Closing an energy window from both sides: 9 electrons in 7 orbitals of C₆⁻ as a straight chain with spacing 1.35 Å

C₆⁻, as a straight chain with spacing 1.35 Å. We keep 9 electrons in 7 localized ROHF/6-31G orbitals of the doublet, and freeze the other 28. Filled in the mean field: 1 = sp(C1), 2 = sp(C6), 3 = π(C1–C2–C3), 4 = π(C4–C5–C6). Half filled: 5 = p(C1) + p(C2) − p(C3) − p(C4) + p(C5) + p(C6). Empty: 6 = π*(C1–C2), 7 = π*(C5–C6).

H = Σ h_pq E_pq + ½ Σ (pq|rs)(E_pq E_rs − δ_qr E_ps), where E_pq = a_p†a_q + b_p†b_q, and a and b annihilate up and down electrons. Our bounds are for this finite model, defined by these rounded integrals, with h_pq = h_qp, (pq|rs) = (qp|rs) = (rs|pq) and all others zero. Repulsion integrals under 10 were replaced by their mean field. All energies are in millihartree.
h11 = −2037, h22 = −2037, h33 = −1975, h44 = −1975, h55 = −1857, h66 = −1731, h77 = −1731, h34 = −6, h35 = −11, h36 = −34, h37 = −39, h45 = −11, h46 = 39, h47 = 34, h56 = −36, h57 = 36, h67 = −57
(11|11) = 638, (11|22) = 69, (11|33) = 257, (11|44) = 104, (11|55) = 210, (11|66) = 464, (11|77) = 86, (22|22) = 638, (22|33) = 104, (22|44) = 257, (22|55) = 210, (22|66) = 86, (22|77) = 464, (33|33) = 393, (33|44) = 185, (33|55) = 265, (33|66) = 348, (33|77) = 141, (44|44) = 393, (44|55) = 265, (44|66) = 141, (44|77) = 348, (55|55) = 261, (55|66) = 251, (55|77) = 251, (66|66) = 485, (66|77) = 113, (77|77) = 485
(15|15) = 14, (16|16) = 67, (25|25) = 14, (27|27) = 67, (34|34) = 14, (35|35) = 71, (36|36) = 69, (37|37) = 10, (45|45) = 71, (46|46) = 10, (47|47) = 69, (56|56) = 60, (57|57) = 60
(11|34) = −17, (11|35) = 93, (11|36) = 68, (11|37) = 14, (11|45) = −40, (11|46) = −22, (11|56) = 122, (11|57) = 33, (11|67) = 16, (22|34) = −17, (22|35) = −40, (22|37) = 22, (22|45) = 93, (22|46) = −14, (22|47) = −68, (22|56) = −33, (22|57) = −122, (22|67) = 16, (33|34) = 10, (33|35) = 29, (33|36) = −61, (33|45) = −61, (33|46) = 17, (33|56) = −15, (33|57) = 50, (33|67) = −13, (44|34) = 10, (44|35) = −61, (44|37) = −17, (44|45) = 29, (44|47) = 61, (44|56) = −50, (44|57) = 15, (44|67) = −13, (55|35) = −13, (55|45) = −13, (55|56) = −13, (55|57) = 13, (66|34) = −15, (66|35) = 98, (66|37) = 14, (66|45) = −51, (66|56) = 75, (66|57) = 43, (77|34) = −15, (77|35) = −51, (77|45) = 98, (77|46) = −14, (77|56) = −43, (77|57) = −75
(13|15) = 11, (13|16) = 23, (15|16) = 30, (24|25) = 11, (24|27) = −23, (25|27) = −30, (34|35) = −22, (34|45) = −22, (34|56) = −10, (34|57) = 10, (35|37) = 19, (35|56) = 34, (36|46) = −12, (36|56) = 46, (36|67) = 11, (37|47) = −12, (37|57) = −15, (45|46) = −19, (45|57) = −34, (46|56) = −15, (47|57) = 46, (47|67) = −11, (56|67) = 12, (57|67) = −12

We want a narrow window on the energy E of the lowest doublet. Is the lower bound or the trial state more at fault? The variational 2-RDM (two-electron reduced density matrix) lower bound, or bootstrap, is a semidefinite program. Its unknowns are the one- and two-body moments (expectation values), and it minimizes ⟨H⟩ under conditions that the true state meets. The moments that it finds, the minimizer, need not be those of any state. They can be taken real, and averaged over spin rotations and the changes of orbitals' signs that leave H unchanged. For an open shell, averaging over rotations makes the program smaller but the bound weaker. We start with the sum rules ⟨N⟩ = 9, ⟨E_pq N⟩ = 9⟨E_pq⟩ and ⟨S²⟩ = ¾, and with ⟨O†O⟩ ≥ 0 for every O that removes two electrons (the P condition), adds two (Q) or moves one (G). At each step we try further conditions, going on to larger ones, up to a limit, if none gains much. We shortlist them by their results, and from that list keep the cheapest that gains at least two thirds as much as the best. We then try some larger trial states, and take the smallest that would gain more than that condition did. As if full CI were out of reach, we allow at most 416 coefficients.

For orbital 1, say, α1 = a1†a1, β1 = b1†b1, α1′ = 1 − α1, n1 = E11, m1 = 2 − n1, q1 = n1 − 1, S1 is its spin, and z1 and s1 project on zero and single occupation. A configuration lists the number of electrons in each orbital. The upper bound comes from a cheap configuration-interaction (CI) trial state, here CI in the configurations 2222100, 0222120, 2022102, 2202120, 2220102, 2212110, 2221101, 2212020 and 2221002, at −10267.964. Its main configurations, with their weights rounded down, are 2222100 96.2%, 2212110 0.57%, 2221101 0.57%, 2202120 0.56%, 2220102 0.56%, 0222120 0.46%. We start from the minimizer's likeliest configuration, and add others, now and later, in order of their gains in perturbation theory. Numbers are computed in floating point unless they are called proved. Proved bounds are rounded outwards. Unproved energies and gains can be off by 1 in their last digit, as we round them so that they add up. Working uses the printed numbers, an expectation value given without working uses the unrounded moments, and a 0 may be a small number rounded.

Step 1. P, Q and G give −10289.863, which leaves a gap of 21.899. We show a few of the moments, rounded, in units of 10⁻⁴. We mostly pick ones that differ a lot from the trial state's, or that a test below depends on.
moment | meaning | trial state | minimizer
q5 | excess electrons in orbital 5 | −51 | 330
s5 | orbital 5 singly occupied | 9949 | 9550
m1n6 | holes in sp(C1) times electrons in π*(C1–C2) | 187 | 573
m3n6 | holes in π(C1–C2–C3) times electrons in π*(C1–C2) | 333 | 769
S1·S3 | spin correlation of sp(C1) and π(C1–C2–C3) | 0 | 34
S1·S5 | spin correlation of sp(C1) and orbital 5 | 0 | 41
E53 | an electron from π(C1–C2–C3) to orbital 5 | −38 | −169
Against the trial state, the minimizer changes the terms of H that move no electrons by +41.54. Among the others, it saves most on moving an electron from π(C1–C2–C3) to orbital 5 (−5.40), then an electron from π(C4–C5–C6) to orbital 5 (−5.40), then an electron from π(C1–C2–C3) to π*(C1–C2) (−4.38).

Erdahl's T1 condition is ⟨O†O + OO†⟩ ≥ 0 for any sum O of products of three annihilators. The three-body terms cancel. T2 is like T1, but for products of a creator followed by two annihilators. The negative eigenvalues of the whole T1 matrix, over spin orbitals, add up to −2845 in those units, with most weight on products of the orbitals 356 (8%), 457 (8%), 346 (7%) and 347 (7%). Those of T2 add up to −13408, led by 6†56 (3%), 7†57 (3%), 6†36 (3%) and 7†47 (3%).

To find the numbered tests, we scan thousands of simple inequalities at the minimizer, and pick a few that it breaks, favouring short ones with a large estimated gain.

(1) X = β5 + β6 − α1′ − β3′ takes integer values, so X(X − 1) ≥ 0.
⟨½X(X − 1)⟩ = ⟨α1′ + β3′ + α1′β3′ − α1′β5 − α1′β6 − β3′β5 − β3′β6 + β5β6⟩ = 166 + 234 + 54 − 136 − 146 − 195 − 189 + 175 = −37, which is impossible. The trial state gives 0.

(2) While sp(C1) holds one electron, the other orbitals have spin 0 or 1, to make ½ in all. Then S1·S = ½(S² + S1² − (S − S1)²) is ¾ or −¼. So S1·S ≤ ¾ s1.
⟨S1·S⟩ = ⟨¾ s1 + S1·S2 + S1·S3 + S1·S4 + S1·S5 + S1·S6 + S1·S7⟩ = ¾(100) + 0 + 34 + 13 + 41 + 10 + 10 = 183
⟨¾ s1 − S1·S⟩ = ¾(100) − 183 = −108, which is impossible. The trial state gives 0.

Braces limit O to some orbitals. Three sets in braces give the orbitals for each of O's three factors. Doublet or quartet limits O to that spin.
A condition's cost is its number of Lagrange multipliers: one for an equation or inequality, and r(r + 1)/2 for each spin block with r rows, which makes 3724 for P, Q and G. Its least eigenvalue is that of its matrix at the current minimizer, in the moments' units, with a row for each distinct product of operators. Its gain is the rise in the bound when we add it and solve again.
To search for good orbitals for a type of condition, we estimate the gains of many choices, solve with up to three of the most promising, and list the best. Other candidates may just take the orbitals of a numbered test. In all we solve with 15 conditions, and list 7.
condition | cost | least eigenvalue | gain
(2) alone | 1 | – | 0.209
(1) alone | 1 | – | 0.132
(2) for every choice of orbitals | 7 | – | 0.771
quartet T1 on {2,3,4,5,6,7} | 210 | −78 | 0.740
T1 on {1,3,5,6} | 220 | −71 | 1.726
T1 on {2}{3,4,5,7}{4,5,6,7} | 331 | −96 | 2.985
quartet T2 on {5,6,7}†{3,5,6,7}{4,5,6,7} | 465 | −92 | 2.545
We keep T1 on {2}{3,4,5,7}{4,5,6,7}, and the gap falls to 18.914.

We can also lower the upper bound. The trial state has 11 coefficients, one for each spin-adapted configuration, and we try some with more.
trial state | coefficients | fall in energy
CISD (up to two electrons moved from 2222100) | 141 | 6.998
multireference CISD (up to two electrons moved from 2222100 or 2212110) | 248 | 7.245
multireference CISD (up to two electrons moved from 2222100, 2212110 or 2221101) | 309 | 7.346
CISDT (up to three electrons moved from 2222100) | 345 | 7.398
We move to CISD (up to two electrons moved from 2222100), at −10274.962, and the gap falls to 11.916.

Step 2.
moment | meaning | trial state | minimizer
q5 | excess electrons in orbital 5 | −17 | 207
z4 | π(C4–C5–C6) empty | 65 | 139
n6n7 | electrons in π*(C1–C2) times electrons in π*(C5–C6) | 3 | 552
S1·S4 | spin correlation of sp(C1) and π(C4–C5–C6) | 0 | 32
E63 | an electron from π(C1–C2–C3) to π*(C1–C2) | 138 | 133

The negative eigenvalues of T1 add up to −1823, led by 356 (11%), 136 (8%), 347 (7%) and 457 (7%). Those of T2 add up to −11534, led by 6†56 (4%), 6†36 (3%), 3†16 (3%) and 7†56 (3%).

(3) Let T = S1 + S2, the spin of sp(C1) and sp(C6), and R = S − T. They must couple to spin ½, so T·S = ½(S² + T² − R²) is 0 if T² = 0, and otherwise has these ranges: T² = ¾, −¼ to ¾; T² = 2, −½ to 1. So T² − T·S ≥ 0.
⟨T·R⟩ = ⟨S1·S3 + S1·S4 + S1·S5 + S1·S6 + S1·S7 + S2·S3 + S2·S4 + S2·S5 + S2·S6 + S2·S7⟩ = 31 + 32 + 27 + 6 + 22 + 6 + 4 + 16 + 4 + (−1) = 147
With T·S = T² + T·R, ⟨T² − T·S⟩ = ⟨−T·R⟩ = −147, which is impossible. The trial state gives 0.

(4) W = S4·S5 − S1·S4 vanishes unless π(C4–C5–C6) has an unpaired electron. If only orbital 5 has one too, W ≥ −¾, and if only 1 has, W ≥ −¼. If both have, W is 0 in the quartet and ±½√3 in the doublets. So, rounding down, W ≥ −⅞ s4.
⟨⅞ s4 + S4·S5 − S1·S4⟩ = ⅞(72) + (−79) − 32 = −48, which is impossible. The trial state gives 58.

We can ask that a few orbitals have a positive reduced density matrix, with only the electron numbers and spins that the other orbitals can complete. Its higher moments are new unknowns, shared with any other condition on those orbitals. A density matrix has a row for each allowed state. Higher moments are chosen to make the least eigenvalue as large as possible, even where kept conditions share them.
We solve with 14 conditions, and list 8.
condition | cost | least eigenvalue | gain
(3) for every choice of orbitals | 21 | – | 0.719
density matrix of {1,4,5} | 104 | −4.5 | 0.123
quartet T2 on {5,6,7}†{3,6,7}{5,6,7} | 171 | −62 | 1.108
(4) for every choice of orbitals | 210 | – | 0.105
T1 on {1,3,5,6} | 220 | −79 | 1.996
T2 on {3,5,6} | 423 | −92 | 1.047
quartet T2 on {5,6,7}†{3,5,6,7}{4,5,6,7} | 465 | −65 | 1.772
quartet T1 | 630 | −45 | 0.398
We keep T1 on {1,3,5,6}, and the gap falls to 9.920.

trial state | coefficients | fall in energy
the same CI with 2201121, 2210112, 0220122 and 2002122 added | 147 | 0.224
the same CI with 2201121, 2210112, 0220122, 2002122, 0022122, 0221121, 2012112 and 2200122 added | 153 | 0.439
multireference CISD (up to two electrons moved from 2222100 or 2212110) | 248 | 0.247
CISDT (up to three electrons moved from 2222100) | 345 | 0.400
The condition gained more, so the trial state stays.

Step 3.
moment | meaning | trial state | minimizer
q5 | excess electrons in orbital 5 | −17 | 131
z3 | π(C1–C2–C3) empty | 65 | 141
n6n7 | electrons in π*(C1–C2) times electrons in π*(C5–C6) | 3 | 517
S2·S5 | spin correlation of sp(C6) and orbital 5 | 0 | 24
E53 | an electron from π(C1–C2–C3) to orbital 5 | 71 | −98
Against the trial state, the minimizer changes the terms of H that move no electrons by +21.39. Among the others, it saves most on moving an electron from π(C1–C2–C3) to orbital 5 (−3.60), then an electron from π(C4–C5–C6) to orbital 5 (−3.12), then a pair from π(C1–C2–C3) to π*(C1–C2) (−2.82).

The negative eigenvalues of T1 add up to −1662, led by 457 (10%), 346 (8%), 356 (7%) and 347 (6%). Those of T2 add up to −11361, led by 6†36 (3%), 4†45 (3%), 4†47 (2%) and 6†56 (2%).

(5) While sp(C6) holds one electron, the other orbitals have spin 0 or 1, to make ½ in all. Then S2·S = ½(S² + S2² − (S − S2)²) is ¾ or −¼. So S2·S ≤ ¾ s2.
⟨S2·S⟩ = ⟨¾ s2 + S1·S2 + S2·S3 + S2·S4 + S2·S5 + S2·S6 + S2·S7⟩ = ¾(70) + 0 + 15 + 5 + 24 + 19 + (−1) = 114.5
⟨¾ s2 − S2·S⟩ = ¾(70) − 114.5 = −62, which is impossible. The trial state gives 0.

(6) X = α3′ + α4′ + β5 − β3′ − β4′ takes integer values, so X(X − 1) ≥ 0.
⟨½X(X − 1)⟩ = ⟨β3′ + β4′ − α3′β3′ + α3′α4′ − β3′α4′ − α3′β4′ + β3′β4′ + α3′β5 − β3′β5 − α4′β4′ + α4′β5 − β4′β5⟩ = 181 + 174 − 141 + 24 − 31 − 31 + 24 + 97 − 157 − 139 + 97 − 149 = −51, which is impossible. The trial state gives 44. Mixing in 51/95 ≈ 54% of the trial state would repair it, so alone it can close at most that much of the gap.

We solve with 11 conditions, and list 8.
condition | cost | least eigenvalue | gain
(6) alone | 1 | – | 0.150
(5) alone | 1 | – | 0.140
(5) for every choice of orbitals | 7 | – | 0.572
density matrix of {3,4,5} | 104 | −2.7 | 0.268
quartet T2 on {5,6,7}†{3,5,6,7}{4,5,6,7} | 465 | −54 | 1.146
quartet T1 | 630 | −45 | 0.402
quartet T2 on {3,4,6,7}†{3,5,6,7}{4,5,6,7} | 820 | −82 | 2.140
T1 on {3,4,5,6,7} | 875 | −82 | 1.129
We keep quartet T2 on {3,4,6,7}†{3,5,6,7}{4,5,6,7}, and the gap falls to 7.780.

trial state | coefficients | fall in energy
multireference CISD (up to two electrons moved from 2222100 or 2212110) | 248 | 0.247
multireference CISD (up to two electrons moved from 2222100, 2212110 or 2221101) | 309 | 0.348
CISDT (up to three electrons moved from 2222100) | 345 | 0.400
CI with at most three singly occupied orbitals | 385 | 0.838
The condition gained more, so the trial state stays.

Step 4.
moment | meaning | trial state | minimizer
q5 | excess electrons in orbital 5 | −17 | 186
s5 | orbital 5 singly occupied | 9877 | 9732
n6n7 | electrons in π*(C1–C2) times electrons in π*(C5–C6) | 3 | 379
E53 | an electron from π(C1–C2–C3) to orbital 5 | 71 | −146
E54 | an electron from π(C4–C5–C6) to orbital 5 | 71 | 20

The negative eigenvalues of T1 add up to −774, led by 457 (13%), 166 (9%), 356 (7%) and 366 (5%). Those of T2 add up to −5208, led by 3†16 (5%), 6†36 (3%), 7†57 (2%) and 6†56 (2%).

We solve with 9 conditions, and list 5.
condition | cost | least eigenvalue | gain
T1 on {2,4,5,7} | 220 | −34 | 0.207
quartet T2 on {5,6,7}†{3,5,6,7}{4,5,6,7} | 465 | −12 | 0.126
quartet T1 | 630 | 0 | 0.000
density matrix of {1,3,5,6} | 847 | −1.7 | 1.441
T1 on {1,3,5}{1,5,6}{3,4,5,6,7} | 1312 | −55 | 1.476
The last addition has cut the gain of quartet T2 on {5,6,7}†{3,5,6,7}{4,5,6,7} from 1.146 to 0.126. We keep the density matrix of {1,3,5,6}, and the gap falls to 6.339.

trial state | coefficients | fall in energy
the same CI with 2201121, 2210112, 0220122, 2002122, 0022122, 0221121, 2012112 and 2200122 added | 153 | 0.439
multireference CISD (up to two electrons moved from 2222100 or 2212110) | 248 | 0.247
multireference CISD (up to two electrons moved from 2222100, 2212110 or 2221101) | 309 | 0.348
CISDT (up to three electrons moved from 2222100) | 345 | 0.400
The condition gained more, so the trial state stays.

We stop here, at our limit of four steps.

T2′ extends T2 by letting each of its two squares add its own single annihilators, on any of the same orbitals, to O.
These four additions cost 2218. Leaving out each addition in turn would lose 2.772, 0.000, 1.455 and 1.441. So T1 on {1,3,5,6} could now be dropped. For comparison, with the last trial state, P, Q and G would leave 5.424 with all of T1 at a cost of 6958, or 1.611 with all of T2′ at a cost of 74781.

For the member of the multiplet with Sz = S, which S₊ annihilates, instead of the average over rotations, P, Q and G alone would cost 10675 and leave an energy gap of 6.650.

For the conditions that we kept, the Lagrange multipliers write H as a constant plus terms with nonnegative expectation values (a sum-of-squares certificate, too long to print). Rounding them and the trial state, checking in exact arithmetic and rounding the result outwards proves −10281.301 ≤ E ≤ −10274.961.
Evaluating the certificate in the trial state shows where the remaining gap is, rounded so as to add up: 0.807 in P, 1.474 in Q, 1.954 in G, 0.224 in T1 on {2}{3,4,5,7}{4,5,6,7}, 1.302 in quartet T2 on {3,4,6,7}†{3,5,6,7}{4,5,6,7} and 0.578 in the density matrix of {1,3,5,6}. The other condition has under 0.001. Full CI, which is affordable here, gives −10275.867, so 0.905 of the gap is the trial state's own error.